Bottom of the lowest band, from local energies, in an orthorhombic lattice with space group Pmmm

A particle in the infinite continuum has H = −∇² + V, where

V = −1.5 C₁ + 2 C₂ − 2 C₃
C₁ = cos y
C₂ = cos x cos y
C₃ = cos y cos z

The coordinates are the phases bᵢ·r of the cell's reciprocal basis, so ∇² = ∂x² + 0.75∂y² + 1.25∂z², with energies in units of ħ²b₁²/2m. Reciprocal vectors G = (h, j, l) have integer entries, and |G|² = h² + 0.75j² + 1.25l². Bound the least energy E₀, which is measured from V's mean.

Bounds are rounded outwards (lower ones down, upper ones up). Percentages come from the printed numbers.

Term by term, V ≥ v = −(1.5×1 + 2×1 + 2×1) = −5.5. To improve on E₀ ≥ −5.5, write H = (∇ + ∇S)†·(∇ + ∇S) + ε, with S real and periodic. Here ε = V + ∇²S − |∇S|² is the local energy of exp(−S). The first term is nonnegative and annihilates exp(−S), so min ε ≤ E₀ ≤ max ε (Barta).

Build S from C₁, C₂ and C₃. Each symmetrized wave C below has −∇²C = tC, so its coefficient in ∇Cᵢ·∇Cⱼ is that in CᵢCⱼ times (tᵢ + tⱼ − t)/2.

wave | t | size at most
C₁ | 0.75 | 1
C₂ | 1.75 | 1
C₃ | 2 | 1
C₄ = cos x | 1 | 1
C₅ = cos z | 1.25 | 1
C₆ = cos x cos z | 2.25 | 1
C₇ = cos 2y | 3 | 1
C₈ = cos 2x | 4 | 1
C₉ = cos x cos 2y | 4 | 1
C₁₀ = cos 2y cos z | 4.25 | 1
C₁₁ = cos 2z | 5 | 1
C₁₂ = cos x cos 2y cos z | 5.25 | 1
C₁₃ = cos 2x cos 2y | 7 | 1
C₁₄ = cos 2y cos 2z | 8 | 1

C₁² = 1/2 + (1/2) C₇, so |∇C₁|² = 3/8 − (3/8) C₇
C₁C₂ = (1/2) C₄ + (1/2) C₉, so ∇C₁·∇C₂ = (3/8) C₄ − (3/8) C₉
C₁C₃ = (1/2) C₅ + (1/2) C₁₀, so ∇C₁·∇C₃ = (3/8) C₅ − (3/8) C₁₀
C₂² = 1/4 + (1/4) C₇ + (1/4) C₈ + (1/4) C₁₃, so |∇C₂|² = 7/16 + (1/16) C₇ − (1/16) C₈ − (7/16) C₁₃
C₂C₃ = (1/2) C₆ + (1/2) C₁₂, so ∇C₂·∇C₃ = (3/8) C₆ − (3/8) C₁₂
C₃² = 1/4 + (1/4) C₇ + (1/4) C₁₁ + (1/4) C₁₄, so |∇C₃|² = 1/2 + (1/8) C₇ − (1/8) C₁₁ − (1/2) C₁₄

For S = s₁C₁ + s₂C₂ + s₃C₃, ε has mean −0.375 s₁² − 0.4375 s₂² − 0.5 s₃², and its terms include C₁ times −1.5 − 0.75 s₁, C₂ times 2 − 1.75 s₂ and C₃ times −2 − 2 s₃.

The coefficients −2, 8/7 and −1 would make ∇²S cancel V. Tuned for a term-by-term estimate, S = 0.5 C₂ − 0.5 C₃ gives
ε = −0.234375 − 1.5 C₁ + 1.125 C₂ − C₃ + 0.1875 C₆ − 0.046875 C₇ + 0.015625 C₈ + 0.03125 C₁₁ − 0.1875 C₁₂ + 0.109375 C₁₃ + 0.125 C₁₄.
The waves add up to at most 4.329 in size, so E₀ ≥ −4.57.

Tuned for the true minimum, S = −0.19 C₁ + 0.75 C₂ − 0.68 C₃ gives
ε = −0.49083125 − 1.3575 C₁ + 0.6875 C₂ − 0.64 C₃ + 0.106875 C₄ − 0.0969 C₅ + 0.3825 C₆ − 0.07941875 C₇ + 0.03515625 C₈ − 0.106875 C₉ + 0.0969 C₁₀ + 0.0578 C₁₁ − 0.3825 C₁₂ + 0.24609375 C₁₃ + 0.2312 C₁₄.
Subdivision proves −2.89 ≤ ε ≤ 2.7 everywhere.

Since min ε is concave in S, it can be maximized numerically, and then proved by subdivision. The listed waves join S in order of their terms' sizes in the last ε above. The shortfall is measured from the upper end of −2.3220 ≤ E₀ ≤ −2.3219, which Ritz's method and a Schur complement give in 762 fully symmetric functions (the ground state is positive, so it has that symmetry).

waves in S | rounded coefficients of C₁, C₂, C₃ | E₀ ≥ | relative shortfall | time
C₁, C₂ and C₃ | −0.19, 0.76, −0.67 | −2.886 | 24% | 83 ms
+ C₆, C₁₂ | −0.77, 0.76, −0.67 | −2.626 | 13% | 0.3 s
+ C₄, C₁₃, C₁₄ | −0.39, 1.0, −0.79 | −2.540 | 9.4% | 1.3 s
+ C₅, C₇, C₈, C₉, C₁₀, C₁₁ | −1.2, 0.58, −0.48 | −2.426 | 4.5% | 2.2 s
+ 14 more from the previous row's ε | −1.4, 0.58, −0.53 | −2.353 | 1.3% | 1.2 s

Add one wave to C₁, C₂ and C₃ and optimize again, for six of the eleven others. C₄ with a rounded coefficient of 0.58 gives E₀ ≥ −2.738 (removing 26% of the shortfall), C₆ with 0.27 gives −2.730 (28%), C₉ with −0.10 gives −2.811 (13%), C₁₂ with −0.11 gives −2.735 (27%), C₁₃ with 0.048 gives −2.736 (27%) and C₁₄ with 0.039 gives −2.732 (27%).

Second-order perturbation theory gives −1.5²×(1/2)/0.75 − 2²×(1/4)/1.75 − 2²×(1/4)/2 ≈ −2.571, which is provably too low, by about 11% of |E₀|.